8 + 1 unequal charges on the sphere S² with the Riesz repulsion 1/r²

9 classical particles lie on the unit sphere in ℝ³: 8 of kind A with charge q = 1 and 1 of kind B with charge q = 3. A pair at chord distance r has the energy qq′ times 1/r². Enclose the lowest total energy E₀.

Bounds are rounded outwards (lower ones down, upper ones up). Unless stated otherwise, gaps come from the printed bounds, and shares of the gap are rounded so that they add up.

With t = x·y = 1 − r²/2, two unit charges have f(t) = 1/(2 − 2t). The zonal polynomials of S² are P₁ = t, P₂ = (3t² − 1)/2, P₃ = (5t³ − 3t)/2, P₄ = (35t⁴ − 30t² + 3)/8, … By the addition theorem, Σ_ij z_i z_j P_k(t_ij) ≥ 0 for any weights z.

First take z = q. Then any h = Σ c_k P_k ≤ f with c₁, c₂, … ≥ 0 gives E₀ ≥ [121c₀ − 17h(1)]/2, as Σq = 11 and Σq² = 17. That is the Delsarte–Yudin problem for M = 121/17 ≈ 7.118 equal particles. If their low multipoles vanished, a particle's partners would have Σ t^j = M⟨t^j⟩ − 1, with the uniform average ⟨t^j⟩, that is −1, 1.3725, −1, 0.4235, … The best h of degree m touches f at the nodes t of their Gauss or Radau rule, with weights w, and proves 8.5 Σ w f. The table uses the unrounded t and w.
m | t (w) | f(t) | lower bound
1 | −0.163 (6.12) | 0.4298 | 22.34
2 | −1 (1.35), 0.073 (4.77) | 0.2500, 0.5393 | 24.72
3 | −0.792 (2.04), 0.151 (4.08) | 0.2790, 0.5888 | 25.24

A single h touches f at the same t for all pairs, whatever their charges. Instead give pairs of the kinds a and b their own h_ab = c_ab + Σ G_k[a, b] P_k ≤ f. If the matrices G_k are positive semidefinite, each multipole term T_k = ½ Σ_ij q_i q_j G_k[a_i, a_j] P_k(t_ij) is nonnegative, and E is a constant plus Σ_pairs qq′(f − h_ab) + Σ T_k. A certificate of degree 3, checked in interval arithmetic, is
h_AA = 0.7139 + 0.8132 P₁ + 0.4832 P₂ + 0.1839 P₃
h_AB = 0.61959 + 0.5612 P₁ + 0.2397 P₂ + 0.0483 P₃
The lone B has no pair of its own, and G_k[B, B] = 0.3873, 0.119, 0.0127. The G_k pass an exact positivity test, with determinants 6.9×10⁻⁶, 4.5×10⁻⁵, 2.6×10⁻⁶. The constant is qq′c_ab for each pair, less ½q² Σ_k G_k[a, a] for each particle:
E₀ ≥ 28 × 0.7139 + 24 × 0.61959 − 4 × 1.4803 − 4.5 × 0.519 = 26.60266.

Semidefinite programs give the best certificates. The middle columns are the dual optimum's nearest shell with at least 0.05 partners, as t (partners), and are uncertified.
degree | A around A | A around B | lower bound | seconds
1 | −0.063 (7) | −0.265 (8) | 22.66 | 0.07
2 | 0.22 (5.39) | −0.088 (6.41) | 25.46 | 0.1
3 | 0.372 (4.03) | −0.049 (6.11) | 26.603 | 0.1
4 | 0.368 (3.9) | 0.069 (4.97) | 26.755 | 0.2
7 | 0.37 (3.88) | 0.068 (4.97) | 26.760 | 0.3
14 | 0.371 (3.85) | 0.068 (4.98) | 26.763 | 0.6

The best of 800 numerical descents (point group Cs) has its nearest pairs in these ranges (up to four in a row).
pairs | t (partners) | energy of all such pairs
A around A | 0.48 to 0.41 (1.75), 0.35 to 0.3 (1.5), 0.18 (0.25), 0.09 (0.5) | 16.2418
A around B | 0.14 (2), 0.07 (2), −0.04 (1), −0.75 to −0.8 (3) | 10.6774
So 26.763 ≤ E₀ ≤ 26.920. Relative to the upper bound, the gap is 6.2% with a single h of degree 3, and with matrices 16% at degree 1, 5.4% at 2, 1.2% at 3, 0.61% at 4, 0.59% at 7 and 0.58% at 14.

From unrounded values, the last gap comes from f − h on AA pairs (39%), T₃ (22%), T₄ (13%), T₇ (9%) and other terms, each no larger (17% in all). In the degree-14 certificate, the top eigenvectors of G₁, G₂, …, times the charges, weight a B 1.99, 1.29, 0.45, −0.83 times as much as an A, against the charge ratio 3.